Vibrational levels v = 0 to 5 of ⁹Be³²S⁺

The ²Π state of ⁹Be³²S⁺, not rotating and with electron spin ignored, is modelled in cm⁻¹ on the whole line by

H = −6.138 d²/dx² + V, V = 28740y² + 1400y³ + 300y⁴ − 700y⁵, y = 1 − e⁻ˣ < 1.

Here x = 1.6(r − 1.861) for a bond length r in Å, and the reduced mass 7.0305 u gives the kinetic coefficient K = 6.138. V was fitted to CCSD(T)/def2-TZVPP energies from 1.59 to 2.29 Å (rms error 2 cm⁻¹ about its unrounded minimum) and made to keep a single well outside that range; the rounded numbers define H.

Enclose the eigenvalues E₀ < … < E₅. Could a single Morse curve have these 6 levels? All claims are about this model, not about experiment.

Bounds, including derived ones and any figure marked "at least", are rounded outwards (lower ones down, upper ones up). Unless stated otherwise, widths and differences come from the printed numbers.

A lower bound on E₅ from a trial function needs one on E₆ first. The Morse curve M = 28500(y + 0.004)² − 30 lies under V, since V − M ≈ 29.54 − 228y + 240y² + 1400y³ + 300y⁴ − 700y⁵ is never negative for y ≤ 1 (Sturm's theorem). Its levels, 839.8458(v + ½) − 6.138(v + ½)² − 30, are lower bounds by the min–max principle: E₀ ≥ 388.3, E₁ ≥ 1215.9, E₂ ≥ 2031.2, E₃ ≥ 2834.2, E₄ ≥ 3625.0, E₅ ≥ 4403.4 and E₆ ≥ 5169.6.

As trial functions take φ_v = exp(−(68.15 − v)x − 68.5e⁻ˣ) L_v^(136.3 − 2v)(137e⁻ˣ), with L a Laguerre polynomial. They are the eigenfunctions of a Morse curve close to 28801(y + 0.00219)², and their mean energies ε and variances σ² are rational. Kato's inequalities, ε − σ²/(β − ε) ≤ E_v ≤ ε + σ²/(ε − α) for E_(v−1) ≤ α < ε < β ≤ E_(v+1), pass each level's best bound so far to its neighbour. Going down, the first step is 4449.0602 − 274.02/(5169.6 − 4449.0602) for E₅. Going up from E₀ ≤ 418.670, the first step is 1247.3476 + 148.41/828.6776 for E₁.

v | ε | σ² | lower | upper
0 | 418.6698 | 71.68 | 418.583 | 418.670
1 | 1247.3476 | 148.41 | 1247.166 | 1247.527
2 | 2064.7708 | 135.39 | 2064.602 | 2064.937
3 | 2870.8934 | 110.53 | 2870.754 | 2871.031
4 | 3665.6709 | 138.89 | 3665.493 | 3665.846
5 | 4449.0602 | 274.02 | 4448.679 | 4449.411

Lehmann's method uses all functions at once: if (H − λ)(H − 5169.6) is negative on a j-dimensional space, at least j levels lie between λ and 5169.6, and as at most 6 lie below that, E_(6−j) > λ. Take exp(−(63.15 + k)x − 68.5e⁻ˣ) for k = 0, …, N − 1, which span φ₀ to φ₅ at N = 6. With Ritz values from above, the widths, in parts per million of the fundamental (828.8 cm⁻¹), are as follows. The first row is the table above, and the others are taken before rounding. Only the first row's time includes optimizing the exponents.

functions | E₀ | E₁ | E₂ | E₃ | E₄ | E₅ | time
one each | 100 | 440 | 400 | 330 | 430 | 880 | 600 ms
N = 6 | 0.0014 | 0.14 | 4.2 | 33 | 89 | 390 | 6 ms
N = 10 | <0.001 | <0.001 | <0.001 | <0.001 | 0.0082 | 0.51 | 10 ms
N = 14 | <0.001 | <0.001 | <0.001 | <0.001 | <0.001 | <0.001 | 10 ms

Combining the same 6 functions divides the width by 71000 for E₀, and by 2.3 for E₅. For v = 2 and 3, ε is provably below E_v (by up to 0.024), so the mean alone would have been a false upper bound. The best of these enclosures for ⁹Be³²S⁺, rounded outwards, are:

v | E_v | E_v − 2E_(v−1) + E_(v−2)
0 | [418.58721, 418.58722] | –
1 | [1247.34261, 1247.34262] | –
2 | [2064.79433, 2064.79434] | [−11.30370, −11.30366]
3 | [2870.90211, 2870.90212] | [−11.34396, −11.34392]
4 | [3665.62661, 3665.62662] | [−11.38330, −11.38326]
5 | [4448.92942, 4448.92943] | [−11.42171, −11.42167]

A Morse spectrum has equal second differences, so these levels are not one. Extrapolating it from the lowest three gives 10E₂ − 15E₁ + 6E₀ for v = 5. That lies in [4449.32726, 4449.32757], and is too high by at least 0.39 cm⁻¹.

Gaps and ratios use the printed bounds unless stated. Intermediate decimals and uncertified values are each rounded from full precision.